Choosing N-representability conditions beyond P, Q and G: one C–H σ bond and one C≡C bond of silylacetylene with its C1–C2 bond stretched to 1.70 Å

Silylacetylene (C₂H₄Si, SMILES C#C[SiH3], with its heavy atoms numbered from the left), with its C1–C2 bond stretched from 1.20 to 1.70 Å. Its heavy atoms lie along y. Bond lengths in Å: C1–H4 1.05. We keep 8 electrons in 8 localized RHF/def2-SVP orbitals, and freeze the other 22. Filled in the mean field: 1 = σ(C1–C2), 2 = σ(C1–H4), 3 = πx(C1–C2), 4 = πz(C1–C2). Empty: 5 = πx*(C1–C2), 6 = πz*(C1–C2), 7 = σ*(C1–H4), 8 = σ*(C1–C2).

H = Σ h_pq E_pq + ½ Σ (pq|rs)(E_pq E_rs − δ_qr E_ps), where E_pq = a_p†a_q + b_p†b_q, and a and b annihilate up and down electrons. Our bounds are for this finite model, defined by these rounded integrals, with h_pq = h_qp, (pq|rs) = (qp|rs) = (rs|pq) and all others zero. Repulsion integrals under 15 were replaced by their mean field. All energies are in millihartree.
h11 = −3696, h22 = −3533, h33 = −2920, h44 = −2920, h55 = −2987, h66 = −2987, h77 = −2509, h88 = −3089, h12 = −56, h17 = 101, h18 = −212, h27 = −415, h28 = 17, h35 = −255, h46 = −255, h78 = −91
(11|11) = 617, (11|22) = 356, (11|33) = 438, (11|44) = 438, (11|55) = 459, (11|66) = 459, (11|77) = 354, (11|88) = 610, (22|22) = 712, (22|33) = 334, (22|44) = 334, (22|55) = 387, (22|66) = 387, (22|77) = 654, (22|88) = 367, (33|33) = 397, (33|44) = 367, (33|55) = 422, (33|66) = 392, (33|77) = 318, (33|88) = 453, (44|44) = 397, (44|55) = 392, (44|66) = 422, (44|77) = 318, (44|88) = 453, (55|55) = 469, (55|66) = 432, (55|77) = 366, (55|88) = 494, (66|66) = 469, (66|77) = 366, (66|88) = 494, (77|77) = 666, (77|88) = 362, (88|88) = 653
(13|13) = 49, (14|14) = 49, (15|15) = 26, (16|16) = 26, (17|17) = 18, (18|18) = 158, (23|23) = 23, (24|24) = 23, (25|25) = 36, (26|26) = 36, (27|27) = 146, (28|28) = 15, (34|34) = 15, (35|35) = 147, (38|38) = 26, (46|46) = 147, (48|48) = 26, (56|56) = 19, (57|57) = 20, (58|58) = 40, (67|67) = 20, (68|68) = 40
(11|17) = −54, (11|18) = 16, (11|27) = 73, (11|28) = 27, (11|78) = −31, (22|12) = −16, (22|17) = 28, (22|18) = 98, (22|27) = 28, (22|28) = −55, (22|35) = 142, (22|46) = 142, (22|78) = −22, (33|17) = −20, (33|27) = 60, (44|17) = −20, (44|27) = 60, (55|17) = −18, (55|27) = 80, (55|78) = −19, (66|17) = −18, (66|27) = 80, (66|78) = −19, (77|12) = −17, (77|17) = 29, (77|18) = 97, (77|27) = −17, (77|28) = −45, (77|35) = 128, (77|46) = 128, (77|78) = −19, (88|17) = −49, (88|27) = 82, (88|28) = 26, (88|35) = −15, (88|46) = −15, (88|78) = −34
(12|18) = 16, (12|27) = 21, (13|23) = 15, (13|25) = 21, (13|58) = 40, (14|24) = 15, (14|26) = 21, (14|68) = 40, (15|38) = 25, (16|48) = 25, (17|27) = −22, (18|27) = 33, (18|35) = 117, (18|46) = 117, (18|78) = −23, (23|25) = 28, (23|57) = 18, (24|26) = 28, (24|67) = 18, (25|37) = 16, (25|57) = 24, (25|58) = 17, (26|47) = 16, (26|67) = 24, (26|68) = 17, (27|35) = 38, (27|46) = 38, (27|78) = −25, (34|56) = 15, (35|46) = 121

How cheaply can we bound the energy E of the lowest singlet to within 7? The variational 2-RDM (two-electron reduced density matrix) lower bound, or bootstrap, is a semidefinite program. Its unknowns are the one- and two-body moments (expectation values), and it minimizes ⟨H⟩ under conditions that the true state meets. The moments that it finds, the minimizer, need not be those of any state. They can be taken real, and averaged over spin rotations and the changes of orbitals' signs that leave H unchanged. We start with the sum rules ⟨N⟩ = 8, ⟨E_pq N⟩ = 8⟨E_pq⟩ and ⟨S²⟩ = 0, and with ⟨O†O⟩ ≥ 0 for every O that removes two electrons (the P condition), adds two (Q) or moves one (G). At each step we try further conditions, going on to larger ones, up to a limit, if none gains much. We shortlist them by their results, and from that list keep the cheapest that meets the target, or else the cheapest that gains at least half as much as the best.

For orbital 1, say, α1 = a1†a1, β1 = b1†b1, α1′ = 1 − α1, n1 = E11, m1 = 2 − n1, S1 is its spin, and z1, s1 and d1 project on zero, single and double occupation. A configuration lists the number of electrons in each orbital. The upper bound comes from a truncated configuration-interaction (CI) trial state, here CI with a fixed number of electrons in each group of orbitals (2 in {1,8}, 2 in {2,7}, 2 in {3,5}, 2 in {4,6}), at −15451.17. Its main configurations, with their weights rounded down, are 22220000 82.3%, 22022000 4.4%, 22200200 4.4%, 22111100 3.0%, 12121001 1.1%, 12210101 1.1%. We build several such states with the help of full CI, which is affordable here, and pick one with a small error. Full CI also guides the search, by showing how much is left to gain. Numbers are computed in floating point unless they are called proved. Proved bounds are rounded outwards. Unproved energies and gains can be off by 1 in their last digit, as we round them so that they add up. Working uses the printed numbers, an expectation value given without working uses the unrounded moments, and a 0 may be a small number rounded.

Step 1. P, Q and G give −15481.82, which leaves a gap of 30.65. We show a few of the moments, rounded, in units of 10⁻³. We mostly pick ones that differ a lot from the trial state's, or that a test below depends on.
moment | meaning | trial state | minimizer
z3 | πx(C1–C2) empty | 58 | 76
m3n5 | holes in πx(C1–C2) times electrons in πx*(C1–C2) | 281 | 339
S3·S6 | spin correlation of πx(C1–C2) and πz*(C1–C2) | 7 | −30
S4·S5 | spin correlation of πz(C1–C2) and πx*(C1–C2) | 7 | −30
S5·S6 | spin correlation of πx*(C1–C2) and πz*(C1–C2) | −11 | 24
E51E83 | electrons from σ(C1–C2) to πx*(C1–C2) and from πx(C1–C2) to σ*(C1–C2) | −39 | −79
E63E54 | electrons from πx(C1–C2) to πz*(C1–C2) and from πz(C1–C2) to πx*(C1–C2) | 66 | 366
Against the trial state, the minimizer changes the terms of H that move no electrons by +34.1. Among the others, it saves most on moving two electrons from πx(C1–C2) and πz(C1–C2) to πx*(C1–C2) and πz*(C1–C2) (−24.3), then two electrons from σ(C1–C2) and πx(C1–C2) to πx*(C1–C2) and σ*(C1–C2) (−7.6), then two electrons from σ(C1–C2) and πz(C1–C2) to πz*(C1–C2) and σ*(C1–C2) (−7.6).
With K = n5 + n6 + n7 + n8 electrons excited, ⟨K(K − 1)⟩/⟨K⟩ would be 1 for double excitations alone. It is 1.41 in the trial state and 2.14 in the minimizer, whose excitations come in larger bunches.

Erdahl's T1 condition is ⟨O†O + OO†⟩ ≥ 0 for any sum O of products of three annihilators. The three-body terms cancel. T2 is like T1, but for products of a creator followed by two annihilators. The negative eigenvalues of the whole T1 matrix, over spin orbitals, add up to −1048 in those units, with most weight on products of the orbitals 356 (5%), 456 (5%), 345 (5%) and 346 (5%). Those of T2 add up to −5355, led by 3†35 (2%), 4†46 (2%), 3†46 (2%) and 4†35 (2%).

To find the numbered tests, we scan thousands of simple inequalities at the minimizer, and pick a few that it breaks, favouring short ones with a large estimated gain.

(1) This tests the amplitude for moving two electrons from πz(C1–C2) and πx*(C1–C2) to πx(C1–C2) and πz*(C1–C2) with the T1 operators u = a3b5a6, v = a3a5b6 and w = a4a5b5, writing (u,v) for ⟨u†v + vu†⟩.
(u,u) = ⟨α3β5α6 + α3′β5′α6′⟩ = ⟨½ m3 − ¼ m3n5 − ¼ m3n6 + ¼ n5n6 − ⅓ S3·S5 + ⅓ S3·S6 − ⅓ S5·S6⟩ = ½(192) − ¼(339) − ¼(110) + ¼(106) − ⅓(−24) + ⅓(−30) − ⅓(24) = 0.25
(v,v) = ⟨α3α5β6 + α3′α5′β6′⟩ = ⟨½ m3 − ¼ m3n5 − ¼ m3n6 + ¼ n5n6 + ⅓ S3·S5 − ⅓ S3·S6 − ⅓ S5·S6⟩ = ½(192) − ¼(339) − ¼(110) + ¼(106) + ⅓(−24) − ⅓(−30) − ⅓(24) = 4.25
(w,w) = ⟨α4α5β5 + α4′α5′β5′⟩ = ⟨½ m4 + d5 − ½ m4n5⟩ = ½(192) + 73 − ½(110) = 114
(u,v) = ⟨−a5†b6†b5a6⟩ = ⟨⅔ S5·S6⟩ = ⅔(24) = 16
(u,w) = ⟨−a3†a6†a5a4⟩ = ⟨−⅙ E34E65 + ⅙ E64E35⟩ = −⅙(−85) + ⅙(216) ≈ 50
(v,w) = ⟨a3†b6†b5a4⟩ = ⟨⅓ E34E65 + ⅙ E64E35⟩ = ⅓(−85) + ⅙(216) ≈ 7.7
For O = 2u − v − w, (O,O) = 4(0.25) + 4.25 + 114 − 4(16) − 4(50) + 2(7.7) ≈ −129, which is impossible. The trial state gives 6.5.

(2) The spin of πx(C1–C2) can't pair fully with πx*(C1–C2) and πz*(C1–C2) at once. They have spin j ≤ 1, and its product with a spin ½ is at least −(j + 1)/2. So S3·(S5 + S6) ≥ −s3.
⟨s3 + S3·S5 + S3·S6⟩ = 40 + (−24) + (−30) = −14, which is impossible. The trial state gives 30. Mixing in 14/44 ≈ 32% of the trial state would repair it, so alone it can close at most that much of the gap.

T2′ extends T2 by letting each of its two squares add its own single annihilators, on any of the same orbitals, to O. Braces limit O to some orbitals. Three sets in braces give the orbitals for each of O's three factors. Doublet or quartet limits O to that spin. We can ask that a few orbitals have a positive reduced density matrix, with only the electron numbers and spins that the other orbitals can complete. Its higher moments are new unknowns, shared with any other condition on those orbitals.
A condition's cost is its number of Lagrange multipliers: one for an equation or inequality, and r(r + 1)/2 for each spin block with r rows, which makes 6304 for P, Q and G. Its least eigenvalue is that of its matrix at the current minimizer, in the moments' units, with a row for each distinct product of operators. Its gain is the rise in the bound when we add it and solve again. A density matrix has a row for each allowed state. Higher moments are chosen to make the least eigenvalue as large as possible, even where kept conditions share them.
To search for good orbitals for a type of condition, we estimate the gains of many choices, solve with up to three of the most promising, and list the best. Other candidates may just take the orbitals of a numbered test. In all we solve with 12 conditions, and list 7.
condition | cost | least eigenvalue | gain
(2) alone | 1 | – | 0.15
T1 on {5,6}{3,4,5}{3,4,6} | 181 | −33 | 3.36
T2 on {3,4,6}†{3,5,6}{3,5,6} | 423 | −38 | 2.57
T2′ on {3,5,6} | 606 | −28 | 0.48
quartet T1 on {1,3,4,5,6,7,8} | 630 | −2.7 | 1.14
T1 on {2,3,4,5,6} | 875 | −33 | 3.77
density matrix of {3,4,5,6} | 945 | −1.0 | 4.58
We keep T1 on {5,6}{3,4,5}{3,4,6}, and the gap falls to 27.29.

Step 2. The unit is now 10⁻⁴.
moment | meaning | trial state | minimizer
z2 | σ(C1–H4) empty | 57 | 139
m2n5 | holes in σ(C1–H4) times electrons in πx*(C1–C2) | 48 | 406
m2n6 | holes in σ(C1–H4) times electrons in πz*(C1–C2) | 48 | 406
E32E75 | electrons from σ(C1–H4) to πx(C1–C2) and from πx*(C1–C2) to σ*(C1–H4) | −345 | −489
E63E54 | electrons from πx(C1–C2) to πz*(C1–C2) and from πz(C1–C2) to πx*(C1–C2) | 658 | 2076
⟨K(K − 1)⟩/⟨K⟩ is 1.84, against 1.41 in the trial state.

The negative eigenvalues of T1 add up to −5566, led by 256 (7%), 348 (5%), 257 (5%) and 267 (5%). Those of T2 add up to −27096, led by 3†26 (2%), 4†25 (2%), 3†27 (1%) and 4†27 (1%).

(3) This tests the amplitude for moving two electrons from σ(C1–H4) and πx*(C1–C2) to πx(C1–C2) and σ*(C1–H4) with the T2 operators u = b2†a2a7, v = b3†a2a5 and w = b6†a2a4.
(u,u) = ⟨α2β2′α7 + α2′β2α7′⟩ = ⟨½ m2 − z2 + ⅔ S2·S7⟩ = 4
(v,v) = ⟨α2β3′α5 + α2′β3α5′⟩ = ⟨½ m2 − ¼ m2m3 − ¼ m2n5 + ¼ m3n5 + ⅓ S2·S3 + ⅓ S2·S5 + ⅓ S3·S5⟩ = 587
(w,w) = ⟨α2α4β6′ + α2′α4′β6⟩ = ⟨1 − ½ m2 − ½ m4 − ½ n6 + ¼ m2m4 + ¼ m2n6 + ¼ m4n6 + ⅓ S2·S4 + ⅓ S2·S6 + ⅓ S4·S6⟩ = 8825
(u,v) = ⟨−a7†b3†b2a5⟩ = ⟨−⅓ E32E75 − ⅙ E72E35⟩ = 120
(u,w) = ⟨−a7†b6†b2a4⟩ = ⟨−⅓ E62E74 − ⅙ E72E64⟩ = 397
(v,w) = ⟨−a5†b6†b3a4⟩ = ⟨−⅙ E53E64 − ⅓ E63E54⟩ = 96
For O = 20u − 4v − w, (O,O) = 400(4) + 16(587) + 8825 − 160(120) − 40(397) + 8(96) = −14495, which is impossible. The trial state gives 9440. So alone it can close at most 14495/23935 ≈ 61% of the gap.

(4) The spin of σ(C1–H4) can't pair fully with πx(C1–C2) and πz(C1–C2) at once. They have spin j ≤ 1. So S2·(S3 + S4) ≥ −s2.
⟨s2 + S2·S3 + S2·S4⟩ = 16 + (−22) + (−22) = −28, which is impossible. The trial state gives 17.

We solve with 15 conditions, and list 10.
condition | cost | least eigenvalue | gain
(3) alone | 1 | – | 0.87
(3) with any coefficients | 6 | −35 | 1.06
density matrix of {2,3,4} | 105 | −0.90 | 0.10
(4) for every choice of orbitals | 168 | – | 0.12
quartet T1 on {1,2,5,6,7,8} | 210 | −20 | 0.30
T1 on {2}{2,7,8}{3,4,5,6,7} | 345 | −51 | 1.87
T1 on {2,3,5,7,8} | 875 | −68 | 1.86
density matrix of {1,2,7,8} | 945 | −1.8 | 4.33
density matrix of {3,4,5,6} | 945 | −1.9 | 1.22
quartet T2 on {1,2,4,6,7} | 1275 | −60 | 1.54
We keep the density matrix of {1,2,7,8}, and the gap falls to 22.96.

Step 3. The unit is now 10⁻³.
moment | meaning | trial state | minimizer
z1 | σ(C1–C2) empty | 10 | 22
m2n5 | holes in σ(C1–H4) times electrons in πx*(C1–C2) | 5 | 37
m2n6 | holes in σ(C1–H4) times electrons in πz*(C1–C2) | 5 | 37
E63E54 | electrons from πx(C1–C2) to πz*(C1–C2) and from πz(C1–C2) to πx*(C1–C2) | 66 | 198
E81E46 | electrons from σ(C1–C2) to σ*(C1–C2) and from πz*(C1–C2) to πz(C1–C2) | 85 | 108
⟨K(K − 1)⟩/⟨K⟩ is 1.81, against 1.41 in the trial state.

The negative eigenvalues of T1 add up to −367, led by 256 (7%), 138 (7%), 148 (7%) and 348 (5%). Those of T2 add up to −1870, led by 3†26 (2%), 4†25 (2%), 5†18 (2%) and 6†18 (2%).

(5) This tests the amplitude for moving two electrons from σ(C1–C2) and πz*(C1–C2) to πz(C1–C2) and σ*(C1–C2) with the T2 operators u = b1†a1a4, v = b3†a3a4, w = b8†a1a6 and x = b8†a4a8.
(u,u) = ⟨α1β1′α4 + α1′β1α4′⟩ = ⟨½ m1 − z1 + ⅔ S1·S4⟩ = 2
(v,v) = ⟨α3β3′α4 + α3′β3α4′⟩ = ⟨½ m3 − z3 + ⅔ S3·S4⟩ = 22
(w,w) = ⟨α1α6β8′ + α1′α6′β8⟩ = ⟨½ n6 − ¼ m1n6 + ¼ m1n8 − ¼ n6n8 + ⅓ S1·S6 + ⅓ S1·S8 + ⅓ S6·S8⟩ = 89
(x,x) = ⟨α4α8β8′ + α4′α8′β8⟩ = ⟨½ n8 − d8 + ⅔ S4·S8⟩ = 14
(u,v) = ⟨−a1†b3†b1a3⟩ = ⟨⅔ S1·S3⟩ = −5
(u,w) = ⟨−a4†b8†b1a6⟩ = ⟨−⅙ E41E86 − ⅓ E81E46⟩ = −20
(u,x) = ⟨a1†b8†b1a8⟩ = ⟨−⅔ S1·S8⟩ = 5
(v,w) = 0
(v,x) = ⟨a3†b8†b3a8⟩ = ⟨−⅔ S3·S8⟩ = −5
(w,x) = ⟨a4†a8†a6a1⟩ = ⟨⅙ E41E86 − ⅙ E81E46⟩ = −34
For O = 3u + v + w + x, (O,O) = 9(2) + 22 + 89 + 14 + 6(−5) + 6(−20) + 6(5) + 2(0) + 2(−5) + 2(−34) = −55, which is impossible. The trial state gives 46. So alone it can close at most 55/101 ≈ 54% of the gap.

(6) The spin of σ(C1–C2) can't pair fully with πx(C1–C2), πz(C1–C2) and σ*(C1–C2) at once. They have spin j ≤ 3/2. So S1·(S3 + S4 + S8) ≥ −(5/4) s1.
⟨(5/4) s1 + S1·S3 + S1·S4 + S1·S8⟩ = (5/4)(15) + (−8) + (−8) + (−7) = −4.25, which is impossible. The trial state gives 8.4. So alone it can close at most 4.25/12.65 ≈ 34% of the gap.

We solve with 28 conditions, and list 12. From a long list like this one we also drop some at random, but never the best of all.
condition | cost | least eigenvalue | gain
(5) alone | 1 | – | 0.21
(6) alone | 1 | – | 0.06
T1 on {2}{2,7,8}{3,4,5,6,7} | 345 | −4.3 | 0.93
T1 on {4,6}{7,8}{1,2,7,8} | 355 | −5.6 | 0.57
density matrix of {1,4,6,8} | 945 | −0.21 | 1.68
density matrix of {1,3,4,8} | 945 | −0.08 | 0.94
T2 on {1,4,6,8}†{1,8}{1,4,6,8} | 1386 | −6.9 | 0.68
T1 on {1,2,4,6,7,8} | 2695 | −7.0 | 1.86
T1 on {2,3,4,5,6,7,8} | 6958 | −8.3 | 3.31
T2 on {1,5,6,8}†{1,4,5,6}{3,4,6,8} | 7706 | −11 | 2.95
all of T1 | 15792 | −9.7 | 7.05
T2′ on {1,2,3,4,5,6,8}†{5,6,8}{1,3,4,5,6} | 22876 | −15 | 6.05
We keep all of T1, and the gap falls to 15.91.

Step 4. The unit is now 10⁻⁴.
moment | meaning | trial state | minimizer
n8 | electrons in σ*(C1–C2) | 471 | 595
S3·S5 | spin correlation of πx(C1–C2) and πx*(C1–C2) | −244 | −325
S4·S6 | spin correlation of πz(C1–C2) and πz*(C1–C2) | −244 | −325
E53E64 | electrons from πx(C1–C2) to πx*(C1–C2) and from πz(C1–C2) to πz*(C1–C2) | −3534 | −4362
E81E53 | electrons from σ(C1–C2) to σ*(C1–C2) and from πx(C1–C2) to πx*(C1–C2) | −1838 | −2089
Against the trial state, the minimizer changes the terms of H that move no electrons by +23.8. Among the others, it saves most on moving two electrons from πx(C1–C2) and πz(C1–C2) to πx*(C1–C2) and πz*(C1–C2) (−20.0), then two electrons from σ(C1–C2) and πx(C1–C2) to πx*(C1–C2) and σ*(C1–C2) (−6.2), then two electrons from σ(C1–C2) and πz(C1–C2) to πz*(C1–C2) and σ*(C1–C2) (−6.2).

The negative eigenvalues of T2 add up to −3233, led by 5†35 (5%), 6†46 (5%), 3†35 (3%) and 4†46 (3%).

We solve with 5 conditions, and list 4.
condition | cost | least eigenvalue | gain
density matrix of {1,2,3,6} | 945 | −0.44 | 0.10
T2 on {1,3,4,5,6,8}†{4,5,6,8}{1,3,4,5,6,8} | 22098 | −69 | 1.99
T2′ on {1,2,3,4,5,6,8}†{5,6,8}{1,3,4,5,6} | 22876 | −114 | 2.70
quartet T2 | 25200 | −48 | 1.33
We keep T2 on {1,3,4,5,6,8}†{4,5,6,8}{1,3,4,5,6,8}, and the gap falls to 13.92.

Step 5.
moment | meaning | trial state | minimizer
m2m4 | holes in σ(C1–H4) times holes in πz(C1–C2) | 48 | 205
m2n6 | holes in σ(C1–H4) times electrons in πz*(C1–C2) | 48 | 205
S3·S6 | spin correlation of πx(C1–C2) and πz*(C1–C2) | 69 | 26
E63E54 | electrons from πx(C1–C2) to πz*(C1–C2) and from πz(C1–C2) to πx*(C1–C2) | 658 | 1298
E81E64 | electrons from σ(C1–C2) to σ*(C1–C2) and from πz(C1–C2) to πz*(C1–C2) | −1838 | −2049

The whole T1 matrix has hardly any negative part. The negative eigenvalues of T2 add up to −1451, led by 5†35 (4%), 6†46 (3%), 2†27 (3%) and 2†26 (2%).

We solve with 4 conditions, and list 3.
condition | cost | least eigenvalue | gain
density matrix of {2,4,6,7} | 945 | −0.27 | 0.09
quartet T1 | 1596 | 1.3 | 0.00
T2 on {1,2,3,4,5,6,8}†{3,4,5,6,8}{1,2,3,4,5,6} | 57456 | −32 | 0.91
We keep T2 on {1,2,3,4,5,6,8}†{3,4,5,6,8}{1,2,3,4,5,6}, and the gap falls to 13.01.

In one more step we solve with 2 conditions, but the one that we would keep narrows the gap by under 1%. We stop without it.

These five additions cost 96472, and fall short of the target. Leaving out each addition in turn would lose 0.00, 0.79, 2.81, 0.00 and 0.91. For comparison, P, Q and G would leave 16.88 with all of T1 at a cost of 15792, or 8.00 with all of T2′ at a cost of 164856.

For the conditions that we kept, the Lagrange multipliers write H as a constant plus terms with nonnegative expectation values (a sum-of-squares certificate, too long to print). Rounding them and the trial state, checking in exact arithmetic and rounding the result outwards proves −15464.18 ≤ E ≤ −15451.16.
Evaluating the certificate in the trial state shows where the remaining gap is, rounded so as to add up: 0.64 in P, 1.34 in Q, 3.19 in G, 0.81 in the density matrix of {1,2,7,8}, 4.41 in all of T1 and 2.62 in T2 on {1,2,3,4,5,6,8}†{3,4,5,6,8}{1,2,3,4,5,6}. The other conditions have under 0.01 each. Full CI gives −15456.23, so 5.06 of the gap is the trial state's own error.